Barta bounds for the 5gδ level of LiHe⁴⁺ at R = 6

An electron in ℝ³ has H = −½Δ − 3/r_A − 2/r_B in atomic units, with A and B fixed 6 apart. With ξ = (r_A+r_B)/6 and η = (r_B−r_A)/6, 5gδ is ρ²e^(2iφ)f(ξ)g(η), in cylindrical ρ and φ, where f has no node and g has 2 nodes. We enclose its energy E without any integral.

Bounds are rounded outwards (lower ones down, upper ones up). Gaps come from the printed bounds.

For E = −(1/18)p², 2r_Ar_B(H−E) acts on fg as the sum of
X = −(ξ²−1)∂² − 6ξ∂ + p²(ξ²−1) − 30ξ and Y = −(1−η²)∂² + 6η∂ + p²(1−η²) − 6η.
X's lowest eigenvalue α and Y's third β grow with p and cancel at 5gδ, so α + β ≥ 0 at some p proves E ≥ −(1/18)p². Barta's inequality, applied between the nodes, keeps them within the ranges of Xf/f and Yg/g for trial functions with the right numbers of nodes. These ratios have poles unless Xf and Yg vanish at the nodes.

From below, take p = 3.05, t = (ξ−1)/(ξ+1) in [0,1), and f = (ξ+1)^(1.92) e^(−3.05ξ)h(t). Then Xf/f has the term (6.1×4.92 − 30)ξ ≥ 0.012, and the rest is −17.472 − 7.5264t − [t(1−t)²h″ + (3 − 10.36t − 4.84t²)h′]/h. Put h = exp(∫v dt) with v = 0.58. That makes the rest
−19.212 − 1.854t + 3.48t² − 0.3364t³,
whose turning and end values are −19.2120 at t = 0, −19.4657 at 0.28 and −17.9224 at 1. Adding the ξ term's 0.012, α ≥ −19.454.
Put g = (η+0.27)(η−0.54)exp(∫v dη) with v = ℓ + (η+0.27)(η−0.54)(−0.09 − 0.04η), where ℓ ≈ 0.5913 + 0.8536η has the least degree that makes Yg vanish at −0.27 and 0.54. Then Yg/g = 9.3025 − 6η − 9.3025η² − (1−η²)(1.2491 + 0.9099η + 0.5652η² − 0.1883η³ − 0.0644η⁴ + 0.0063η⁵ + 0.0016η⁶) + 6η(0.6045 + 0.8837η − 0.0792η² − 0.04η³) − (−11.4787 − 3.1647η − 3.6229η² + 0.3384η³ + 0.16η⁴), the last bracket coming from differentiating the factor (η+0.27)(η−0.54). That is
19.5321 − 0.1185η + 0.3066η² + 0.2847η³ + 0.2296η⁴ − 0.1947η⁵ − 0.0660η⁶ + 0.0063η⁷ + 0.0016η⁸,
whose turning and end values are 20.0260 at η = −1, 19.5223 at 0.16 and 19.9817 at 1. So β ≥ 19.522, α + β ≥ 0.068, and E ≥ −(1/18)(3.05)² ≥ −0.5169. Here and below, coefficients are shown rounded, but each step and value uses the exact ones.

From above, take p = 2.97, and f = (ξ+1)^(2.05) e^(−2.97ξ)h(t). Then Xf/f has the term (5.94×5.05 − 30)ξ ≤ −0.003, and the rest is −18.327 − 8.303t − [t(1−t)²h″ + (3 − 9.78t − 5.1t²)h′]/h. Put h = exp(∫v dt) with v = 0.56. That makes the rest
−20.007 − 3.139t + 3.483t² − 0.314t³,
whose turning and end values are −20.007 at t = 0, −20.746 at 0.48 and −19.977 at 1. Adding the ξ term's −0.003, α ≤ −19.97.
Put g = (η+0.27)(η−0.54)exp(∫v dη) with v = ℓ + (η+0.27)(η−0.54)(−0.09 − 0.05η), where ℓ ≈ 0.591 + 0.854η has the least degree that makes Yg vanish at −0.27 and 0.54. Then Yg/g = 8.821 − 6η − 8.821η² − (1−η²)(1.251 + 0.917η + 0.541η² − 0.196η³ − 0.083η⁴ + 0.008η⁵ + 0.003η⁶) + 6η(0.604 + 0.885η − 0.077η² − 0.05η³) − (−11.479 − 3.159η − 3.663η² + 0.333η³ + 0.2η⁴)
= 19.049 − 0.131η + 0.863η² + 0.321η³ + 0.124η⁴ − 0.204η⁵ − 0.085η⁶ + 0.008η⁷ + 0.003η⁸,
whose turning and end values are 19.959 at η = −1, 19.044 at 0.07 and 19.947 at 1. So β ≤ 19.96, α + β ≤ −0.01, and E ≤ −(1/18)(2.97)² ≤ −0.490.

At p = 3.05, α's floor −19.454 becomes −24.99 without the coefficient 0.58. At p = 3.05, β's floor 19.522 becomes 18.02 with the node −0.27 at −0.32, 16.36 with the node −0.27 at −0.22, 14.40 with the node 0.54 at 0.49, 17.04 with the node 0.54 at 0.59, 19.41 without the coefficient −0.09 and 19.526 without the coefficient −0.04. A floor can rise here because the certificate's numbers were rounded. Without (ξ+1)^(1.92), Xf/f would fall like −11.7ξ and give no bound.

Tuning p, the nodes and the polynomials in the two exponents, of the listed degrees in t and η, gives these bounds on E. It starts from a fit to the finite-difference results below. The slack is how far the floors lie under α and β at the true p.
degrees | lower | upper | gap/(−E) | slack under α, β | time
0, 2 | −0.604 | −0.461 | 28% | 6, 0.2 | 50 ms
0, 3 | −0.601 | −0.464 | 27% | 6, 0.04 | 60 ms
1, 4 | −0.513 | −0.501 | 2.3% | 0.03, 0.009 | 60 ms
1, 5 | −0.513 | −0.501 | 2.3% | 0.03, 0.002 | 70 ms
2, 6 | −0.51158 | −0.51132 | 0.051% | 0.008, 0.0002 | 70 ms
3, 8 | −0.511419 | −0.511393 | 0.0051% | 0.0001, 1×10⁻⁵ | 0.1 s
4, 10 | −0.5114160 | −0.5114148 | 0.00023% | 3×10⁻⁵, <10⁻⁶ | 0.2 s

Finite differences, uncertified, give E ≈ −0.511415 and α = −β ≈ −19.64, with g vanishing at η ≈ −0.267 and 0.538.